Free energy of a spin-1 Heisenberg cluster of seven sites

Quantum spins a, b, c, d, e, f, g of size 1 have H = ΣJ S·S′ = a·b + a·c + a·d + a·e + b·c + b·d + b·g + c·d + d·f. With ħ and Boltzmann's constant 1, bound F = −T ln Z at T = 3.

Bounds are rounded outwards (lower ones down, upper ones up), and the gaps between them come from the printed numbers.

There are 3⁷ = 2187 states. With X = S(S + 1) = 2, the means mₙ of Hⁿ over them are m₁ = 0, m₂ = ΣJ²XX′/3 = (9×2²)/3 = 12 and, with four triangles, abc, abd, acd and bcd, m₃ = (2/3)ΣΠ(JX) − ΣJ³XX′/6 = (2/3)(4×8) − 36/6 = 46/3. Exact integer traces give the next ones as 392, 3550/3, 18480, 2225174/27.

Adding angular momenta, b·(a + c + g) ≥ −4, a·(c + e) ≥ −3 and d·(a + b + c + f) ≥ −5, so H ≥ −12. Parallel spins give the ceiling 9.

Z/2187 is the mean over the spectrum of φ(x) = exp(−(1/3)x), whose derivatives alternate in sign. A Gauss, Radau or Lobatto rule replaces the spectrum by a few weighted nodes with the same first K moments. It fixes none, one or both of those two ends as nodes, and the others are the roots of an orthogonal polynomial. By Hermite's remainder it overestimates Z if it has a node at −12, and otherwise underestimates it.
K = 2: Radau gives (1/13) φ(−12) + (12/13) φ(1) ≈ 4.200 + 0.661, so F ≥ −27.815.
   Radau gives (27/31) φ(−4/3) + (4/31) φ(9) ≈ 1.3584 + 0.0064, so F ≤ −24.003.
K = 3: Lobatto gives 0.029852 φ(−12) + 0.8782 φ(−77/144) + (884/9611) φ(9) ≈ 1.6299 + 1.0495 + 0.0046, so F ≥ −26.033.
   Gauss, from the roots of 18x² − 23x − 216, gives 0.5907 φ(−2.884) + 0.4093 φ(4.161) ≈ 1.545 + 0.102, so F ≤ −24.567.
K = 4: Radau, from the roots of 3978x² − 11250x − 41569, gives 0.009256 φ(−12) + 0.67816 φ(−2.1143) + 0.3126 φ(4.942) ≈ 0.5054 + 1.3722 + 0.0602, so F ≥ −25.056.
   Radau, from the roots of 3105x² + 5283x − 24926, gives 0.40863 φ(−3.8090) + 0.5464 φ(2.108) + 0.04499 φ(9) ≈ 1.4546 + 0.2706 + 0.0022, so F ≤ −24.710.
K = 5: Lobatto, from the roots of 179399x² + 52821x − 1575134, gives 0.003657 φ(−12) + 0.50415 φ(−3.1140) + 0.4556 φ(2.820) + 0.03658 φ(9) ≈ 0.1997 + 1.4235 + 0.1780 + 0.0018, so F ≥ −24.840.
   Gauss, from the roots of x³ − 2.1823x² − 29.878x + 10.854, gives 0.25348 φ(−4.6868) + 0.5967 φ(0.3555) + 0.1498 φ(6.514) ≈ 1.2090 + 0.5300 + 0.0171, so F ≤ −24.760.
K = 6: Radau, from the roots of x³ − 3.86031x² − 25.1326x + 28.3889, gives 0.001331 φ(−12) + 0.3358 φ(−4.058) + 0.54283 φ(1.0133) + 0.1200 φ(6.905) ≈ 0.0727 + 1.2988 + 0.3872 + 0.0120, so F ≥ −24.785.
   Radau, from the roots of x³ + 1.5417x² − 23.542x − 19.041, gives 0.16578 φ(−5.3036) + 0.566096 φ(−0.78891) + 0.244378 φ(4.5508) + 0.0237459 φ(9) ≈ 0.971 + 0.736 + 0.054 + 0.001, so F ≤ −24.770.

Twenty traces took 4 s. Gaps are relative to −T ln 2187 − F, which is 1.70 at the last row's midpoint.
K | F ≥ | F ≤ | gap
6 | −24.785 | −24.770 | 0.88%
7 | −24.7760 | −24.7734 | 0.15%
8 | −24.77423 | −24.77385 | 0.022%
9 | −24.773981 | −24.773927 | 0.0032%
10 | −24.7739461 | −24.7739389 | 0.00042%
11 | −24.77394101 | −24.77394024 | 4.5×10⁻⁵%
For the lower bound at K = 6, the bond-by-bond floor −18 gives −24.803, and the floor −8.05 from a certified diagonalization gives −24.778.

The susceptibility has χT = tr M²e^(−H/T)/Z, with M = ΣSᶻ. The same rules bound that trace, on the spectrum weighted by M², and it is divided by the opposite bound on Z. The mean of M² over all states is ΣX/3 = 14/3, that of M²H is (2/9)ΣJXX′ = 8, and higher powers of H give 692/9, 1132/3, 29932/9, 1802228/81. With K = 12:
T | F ≥ | F ≤ | χT ≥ | χT ≤
12 | −92.765 | −92.764 | 4.069 | 4.070
6 | −47.067 | −47.066 | 3.598 | 3.599
3 | −24.774 | −24.773 | 2.925 | 2.926
3/2 | −14.449 | −14.448 | 2.144 | 2.146
3/4 | −10.28 | −10.20 | 1.29 | 1.63